A two-dimensional donor with Rashba and Dresselhaus couplings, in an in-plane Zeeman field

In effective atomic units, H = ½p² − 2σ_yp_x − 0.25σ_x − 1/r, with Pauli matrices σ. The Rashba and Dresselhaus constants are 1 and −1, with x along [110]. Enclose E, the lowest level with even parity under x → −x combined with σ_x, in the 2D continuum.

Bounds, including intermediate ones, are rounded outwards (lower ones down, upper ones up), and each ε up to which W ≥ 0 is proved is rounded down. Gaps and percentages come from the printed numbers.

Without the attraction, H₀ has the lowest band ½p² − √((2p_x)² + 0.25²). At its minimum the spin makes an angle with the field whose cosine is 0.0625, and the energy is E₀ = −2²/2 − 0.25²/8 = −257/128. Below, a label (m, spin) stands for its normalized projection on the mirror sector, so that m = 0 with ↑ has the spinor (|↑⟩ + |↓⟩)/√2.

Absorbing the coupling into a matrix gauge field costs at most 4/2, so the diamagnetic inequality gives E ≥ −2 − 2 − 0.25 = −4.25. Giving 0.25p² to the attraction puts its lowest level in this sector, n = 1/2, at −2/0.5. Then the band of H₀ − 0.25p² starts at −2²/1 − 0.5·0.25²/8 ≥ −4.004. Together, E ≥ −8.004. From above, the trial function e^(−λr) with n, m, spin = 1/2, 0, ↑ has ⟨H⟩ = 0.5λ² − 2λ − 0.25, and λ = 2 gives E ≤ −2.25.

To prove E ≥ ε, show that H − ε has no negative eigenvalue. For a share t of the kinetic energy, write H − ε = [t(p² + λ²)/2 − 1/r] + W. The bracket is diagonal in the Sturmians, which are Coulomb functions with the common exponent λ and ⟨1/r⟩ = 1. Its entries are tλn − 1, with n = radial nodes + |m| + ½, so only the first few are negative. If W ≥ 0, then W ≥ WP(PWP)⁻¹PW for any projector P (Aronszajn), and with P on a few Sturmians that leaves a finite matrix. For one function φ, with w = ⟨s, Wφ⟩ on each Sturmian s, the determinant changes sign, so that one negative eigenvalue is lifted, if ⟨φ, Wφ⟩ + Σw²/(tλn − 1) < 0. Sturmians left out of a table have w = 0.

Take t = 0.39, λ = 3 and ε = −5.2. Then the band of H₀ − 0.195p² starts at −2²/1.22 − 0.61·0.25²/8 ≥ −3.28346. That is at least ε + tλ²/2 = −3.445, so W ≥ 0. For the single Sturmian φ with n, m, spin = 1/2, 0, ↑,
  Wφ = [0.915/r + 0.7 − 2σ_yp_x − 0.25σ_x]φ.
The table has each operator's element between s and φ at λ = 1. By scaling, w is their sum with the weights 0.7/3 ≈ 0.23333, −2 and −0.25/3 ≈ −0.083333, plus 0.915 for s = φ.
s (n, m, spin) | overlap | σ_yp_x | σ_x | w | tλn − 1 | w²/(tλn − 1)
1/2, 0, ↑ | 1/2 | 0 | 1/2 | 0.9900 | −0.415 | −2.362
3/2, 0, ↑ | −1/2 | 0 | −1/2 | −0.07500 | 0.755 | 0.0075
3/2, 1, ↑ | 0 | √2/4 | 0 | −0.7071 | 0.755 | 0.6622
3/2, 1, ↓ | 0 | −√2/4 | 0 | 0.7071 | 0.755 | 0.6622
The last column and ⟨φ, Wφ⟩ = 0.9900 add up to −0.040 < 0. That lifts the bracket's only negative entry, so E ≥ −5.2.

A mixture φ = Σ c·s does better, at t = 0.31, λ = 3 and ε = −4.39. Then the band of H₀ − 0.155p² starts at −2²/1.38 − 0.69·0.25²/8 ≥ −2.90395. That covers ε + tλ²/2 = −2.995. With ⟨X⟩ for ⟨s, Xφ⟩ at λ = 3,
  w = ⟨s, Wφ⟩ = 2.07·n·c − 0.11⟨1⟩ − 2⟨σ_yp_x⟩ − 0.25⟨σ_x⟩.
s (n, m, spin) | c | ⟨1⟩ | ⟨σ_yp_x⟩ | ⟨σ_x⟩ | w | tλn − 1 | w²/(tλn − 1)
1/2, 0, ↑ | 6 | 1.000 | 0.7071 | 1.000 | 4.436 | −0.535 | −36.78
3/2, 0, ↑ | 0 | −1.000 | 0 | −1.000 | 0.3600 | 0.395 | 0.3281
3/2, 1, ↑ | 1 | 0.5000 | 2.121 | −0.5000 | −1.067 | 0.395 | 2.882
3/2, 1, ↓ | −1 | −0.5000 | −2.121 | 0.5000 | 1.067 | 0.395 | 2.882
5/2, 0, ↑ | 0 | 0 | −0.7071 | 0 | 1.414 | 1.325 | 1.509
5/2, 1, ↑ | 0 | −0.2887 | 0 | 0.2887 | −0.04042 | 1.325 | 0.0012
5/2, 1, ↓ | 0 | 0.2887 | 0 | −0.2887 | 0.04042 | 1.325 | 0.0012
5/2, 2, ↑ | 0 | 0 | −0.8660 | 0 | 1.732 | 1.325 | 2.264
5/2, 2, ↓ | 0 | 0 | −0.8660 | 0 | 1.732 | 1.325 | 2.264
Here Σ cw = 24.48 and the last column sums to −24.65. Their total is negative, so E ≥ −4.39.

Now P takes all Sturmians with n ≤ N. The upper bound is Rayleigh–Ritz's in the same shells, with its own λ, and both are checked in interval arithmetic.
N | functions | λ | t | lower | upper | gap/binding | seconds, given λ
1/2 | 1 | 3 | 0.39 | −5.2 | −2.2 | 1.4 | 0.009
3/2 | 4 | 2.9 | 0.32 | −4.37 | −3.68 | 0.33 | 0.009
5/2 | 9 | 2.9 | 0.3 | −4.159 | −4.006 | 0.073 | 0.009
9/2 | 25 | 2.9 | 0.296 | −4.0986 | −4.0922 | 0.0031 | 0.01
13/2 | 49 | 2.9 | 0.296 | −4.096296 | −4.09605 | 1.2e-4 | 0.02
19/2 | 100 | 2.9 | 0.296 | −4.0962128 | −4.0962113 | 7.2e-7 | 0.03
The binding energy obeys 2.0883988 ≤ E₀ − E ≤ 2.0884003, and relative gaps use its lower end. The earlier lower bounds fall short of the best upper one by 7.4% (diamagnetic inequality), 187% (shared kinetic energy), 53% (one-function projection) and 14% (mixture).

Perturbation theory from −2 adds −0.25 at first order, and −2 (|m| = 1) at second order. Its total, −4.250, is below the best lower bound by 7.4% of the binding energy.

Keeping only the lowest angular momenta, at N = 13/2 and the same λ, with t searched afresh:
max abs(m) | its weight in ψ at N = 19/2 (uncertified) | lower | upper
0 | 0.6432 | −5.04 | −2.2
1 | 0.2808 | −4.32 | −3.77
2 | 0.0622 | −4.145 | −4.037
3 | 0.0111 | −4.1044 | −4.085
4 | 0.0022 | −4.0978 | −4.0941

At N = 13/2 and λ = 2.9, a small t leaves more Sturmians with tλn < 1, and a large t makes W ≥ 0 fail sooner:
t | 1/(tλ) | W ≥ 0 is proved up to ε = | lower
0.03 | 11.5 | −2.196 | none found
0.07 | 4.93 | −2.453 | −4.0997
0.2 | 1.72 | −3.348 | −4.09654
0.296 | 1.16 | −4.092 | −4.096296
0.59 | 0.584 | −7.363 | −7.37

The best Ritz function's moments (uncertified), with the first trial's in brackets, are ⟨1/r⟩ ≈ 4.13 (4.00), ⟨r⟩ ≈ 0.482 (0.500), ⟨σ_yp_x⟩ ≈ 1.93 (0) and ⟨σ_x⟩ ≈ 0.415 (1.00).

Other levels, bounded the same way:
sector | level | lower | upper | level − E ≥ | ≤
odd mirror parity | 1 | −3.9198 | −3.9197 | 0.1764 | 0.1766

The sector's lowest level of H + gσ_x is concave in g, and its slope is the mean ⟨σ_x⟩. So the chords between lower bounds at ±g and E ≤ −4.0962113 enclose that mean.
g | lower at g | lower at −g | mean ≥ | ≤
0.07 | −4.0677224 | −4.1258726 | 0.406 | 0.424
0.007 | −4.0933109 | −4.0991267 | 0.4143 | 0.4165
0.0008 | −4.0958807 | −4.0965453 | 0.4132 | 0.4175